Order of two Bloch levels at M in a tetragonal lattice with space group P4₂

A particle in the infinite continuum has H = −∇² + V, with

V = −0.1 C₁ − 0.1 C₂ − 0.2 C₃ − 0.2 C₄
C₁ = cos x + cos y
C₂ = cos x cos z − cos y cos z
C₃ = sin x sin y cos z
C₄ = sin x sin y sin z

The coordinates are the phases bᵢ·r of the cell's reciprocal basis, so ∇² = ∂x² + ∂y² + 0.75∂z², with energies in units of ħ²b₁²/2m. Reciprocal vectors G = (h, j, l) have integer entries, and |G|² = h² + j² + 0.75l².

At Bloch vector k = (1/2, 1/2, 0), sector A is odd under (x, y, z) → (−y, x, z + π). Sector B is even under (−y, x, z + π). Bound their lowest levels, E_A and E_B, and Δ = E_B − E_A.

Bounds are rounded outwards (lower ones down, upper ones up), and each term in a sum's upper bound is rounded up. Percentages and bounds on Δ come from the printed numbers.

Term by term V ≥ −(0.1×2 + 0.1×2 + 0.2×1 + 0.2×1) = −0.8, and subdividing the cell proves V ≥ v = −0.334.

Sector A has symmetrized waves of kinetic energy 0.5, 1.25, 1.25, …, of which eleven are needed.

function | kinetic energy t | mean square
f₁ = sin(x/2) sin(y/2) | 0.5 | 1/4
f₂ = cos(x/2) cos(y/2) cos z | 1.25 | 1/8
f₃ = cos(x/2) cos(y/2) sin z | 1.25 | 1/8
f₄ = cos(3x/2 + y/2) − cos(x/2 − 3y/2) | 2.5 | 1
f₅ = cos(3x/2 − y/2) − cos(x/2 + 3y/2) | 2.5 | 1
f₆ = cos(3x/2 + y/2) cos z + cos(x/2 − 3y/2) cos z | 3.25 | 1/2
f₇ = cos(3x/2 + y/2) sin z + cos(x/2 − 3y/2) sin z | 3.25 | 1/2
f₈ = cos(3x/2 − y/2) cos z + cos(x/2 + 3y/2) cos z | 3.25 | 1/2
f₉ = cos(3x/2 − y/2) sin z + cos(x/2 + 3y/2) sin z | 3.25 | 1/2
f₁₀ = cos(3x/2) cos(3y/2) cos z | 5.25 | 1/8
f₁₁ = cos(3x/2) cos(3y/2) sin z | 5.25 | 1/8

C₁f₁ = −f₁ − (1/4) f₄ + (1/4) f₅
C₂f₁ = −(1/4) f₆ + (1/4) f₈
C₃f₁ = (1/4) f₂ − (1/8) f₆ − (1/8) f₈ + (1/4) f₁₀
C₄f₁ = (1/4) f₃ − (1/8) f₇ − (1/8) f₉ + (1/4) f₁₁
Vf₁ = 0.1 f₁ − 0.05 f₂ − 0.05 f₃ + 0.025 f₄ − 0.025 f₅ + 0.05 f₆ + 0.025 f₇ + 0.025 f₉ − 0.05 f₁₀ − 0.05 f₁₁

So f₁ has energy θ = 0.5 + 0.1 = 0.6, and squared couplings (after normalization) w₂ = 0.05²/2 = 0.00125, w₃ = 0.05²/2 = 0.00125, w₄ = 0.025²×4 = 0.0025, w₅ = 0.025²×4 = 0.0025, w₆ = 0.05²×2 = 0.005, w₇ = 0.025²×2 = 0.00125, w₉ = 0.025²×2 = 0.00125, w₁₀ = 0.05²/2 = 0.00125 and w₁₁ = 0.05²/2 = 0.00125. Orthogonal to f₁, H ≥ t + v ≥ 1.25 − 0.334 = 0.916. By the Schur complement, any E below 0.916 with Σ w/(t + v − E) ≤ θ − E is a lower bound. At E = 0.585 the sum is 0.0025/0.331 + 0.005/1.581 + 0.0075/2.331 + 0.0025/4.331 ≤ 0.0076 + 0.0032 + 0.0033 + 0.0006 = 0.0147, and θ − E = 0.015, so E_A ≥ 0.585. Temple's inequality, with variance Σw = 0.0175 and the second level at least 0.916, gives 0.6 − 0.0175/0.316 ≥ 0.544. V averages 0 in f₆, so f₁ + u f₆ has energy (0.6 + 0.2 u + 6.5 u²)/(1 + 2 u²), and u = −0.019 gives E_A ≤ 0.599.

Sector B starts at t = 0.5, 1.25, 1.25, …, of which eleven are needed.

function | t | mean square
g₁ = cos(x/2) cos(y/2) | 0.5 | 1/4
g₂ = sin(x/2) sin(y/2) cos z | 1.25 | 1/8
g₃ = sin(x/2) sin(y/2) sin z | 1.25 | 1/8
g₄ = cos(3x/2 + y/2) + cos(x/2 − 3y/2) | 2.5 | 1
g₅ = cos(3x/2 − y/2) + cos(x/2 + 3y/2) | 2.5 | 1
g₆ = cos(3x/2 + y/2) cos z − cos(x/2 − 3y/2) cos z | 3.25 | 1/2
g₇ = cos(3x/2 + y/2) sin z − cos(x/2 − 3y/2) sin z | 3.25 | 1/2
g₈ = cos(3x/2 − y/2) cos z − cos(x/2 + 3y/2) cos z | 3.25 | 1/2
g₉ = cos(3x/2 − y/2) sin z − cos(x/2 + 3y/2) sin z | 3.25 | 1/2
g₁₀ = sin(3x/2) sin(3y/2) cos z | 5.25 | 1/8
g₁₁ = sin(3x/2) sin(3y/2) sin z | 5.25 | 1/8

C₁g₁ = g₁ + (1/4) g₄ + (1/4) g₅
C₂g₁ = (1/4) g₆ + (1/4) g₈
C₃g₁ = (1/4) g₂ − (1/8) g₆ + (1/8) g₈ + (1/4) g₁₀
C₄g₁ = (1/4) g₃ − (1/8) g₇ + (1/8) g₉ + (1/4) g₁₁
Vg₁ = −0.1 g₁ − 0.05 g₂ − 0.05 g₃ − 0.025 g₄ − 0.025 g₅ + 0.025 g₇ − 0.05 g₈ − 0.025 g₉ − 0.05 g₁₀ − 0.05 g₁₁

Here θ = 0.5 − 0.1 = 0.4, and w₂ = 0.05²/2 = 0.00125, w₃ = 0.05²/2 = 0.00125, w₄ = 0.025²×4 = 0.0025, w₅ = 0.025²×4 = 0.0025, w₇ = 0.025²×2 = 0.00125, w₈ = 0.05²×2 = 0.005, w₉ = 0.025²×2 = 0.00125, w₁₀ = 0.05²/2 = 0.00125 and w₁₁ = 0.05²/2 = 0.00125. E must stay below 1.25 − 0.334 = 0.916. At E = 0.388 the sum is 0.0025/0.528 + 0.005/1.778 + 0.0075/2.528 + 0.0025/4.528 ≤ 0.0048 + 0.0029 + 0.0030 + 0.0006 = 0.0113, and θ − E = 0.012, so E_B ≥ 0.388. Temple's inequality, with variance Σw = 0.0175, gives 0.4 − 0.0175/0.516 ≥ 0.366. V averages 0 in g₈, so g₁ + u g₈ has energy (0.4 − 0.2 u + 6.5 u²)/(1 + 2 u²), and u = 0.018 gives E_B ≤ 0.399.

So far −0.211 ≤ Δ ≤ −0.186, which already puts B lower. Now let P project on a sector's n functions of least kinetic energy, listed above or not. Ritz's upper bound ignores the rest. Schur's lower bound keeps the couplings to them, but lowers V to −0.334 among them. Aronszajn's lowers W = V + 0.334 ≥ 0 to WP(PWP)⁻¹PW, and also bounds the second level, which Temple's inequality needs.

sector | n | Ritz (upper) | Schur | Aronszajn | Temple | (upper − best lower)/splitting | time
A | 1 | 0.600 | 0.585 | 0.585 | 0.544 | 7.6% | 4 ms
A | 3 | 0.5955 | 0.5883 | 0.5884 | 0.5680 | 3.6% | 4 ms
A | 9 | 0.58984 | 0.58926 | 0.58927 | 0.58542 | 0.29% | 5 ms
A | 20 | 0.5893136 | 0.5893072 | 0.5893073 | 0.5892332 | 0.0032% | 5 ms
A | 44 | 0.58930772 | 0.58930750 | 0.58930750 | 0.58930364 | 0.00011% | 9 ms
B | 1 | 0.400 | 0.388 | 0.389 | 0.366 | 5.6% | 4 ms
B | 3 | 0.3974 | 0.3911 | 0.3912 | 0.3814 | 3.1% | 5 ms
B | 9 | 0.39253 | 0.39192 | 0.39192 | 0.38964 | 0.31% | 5 ms
B | 20 | 0.3919679 | 0.3919639 | 0.3919639 | 0.3919369 | 0.0020% | 6 ms

Hence −0.19734382 ≤ Δ ≤ −0.19733960, and B is lower. Among all the levels at this k (uncertified), E_A is band 4 and E_B is band 1.

First-order perturbation theory gives Δ = −0.2. Second order gives 0.6 − 0.0025/0.75 − 0.005/2 − 0.0075/2.75 − 0.0025/4.75 ≈ 0.590913 for A, which is provably too high, by about 0.81% of |Δ|. For B it gives 0.4 − 0.0025/0.75 − 0.005/2 − 0.0075/2.75 − 0.0025/4.75 ≈ 0.390913, which is provably too low, by about 0.53% of |Δ|.

Against E_A ≈ 0.5893075 (from a more precise calculation), at n = 9 the Ritz value, 0.5898339, is 0.0005264 too high and the Schur bound, 0.5892677, is 0.0000398 too low. The omitted part of the state has mean kinetic energy 5.2 and mean potential −0.01 (uncertified), where the bound assumes −0.334. Giving every omitted function the least of their kinetic energies, 3.5, makes the Schur bound 0.5888851, which multiplies its error by 11. Using the floor −0.8 instead makes the Schur bound 0.5891986, which multiplies its error by 2.7.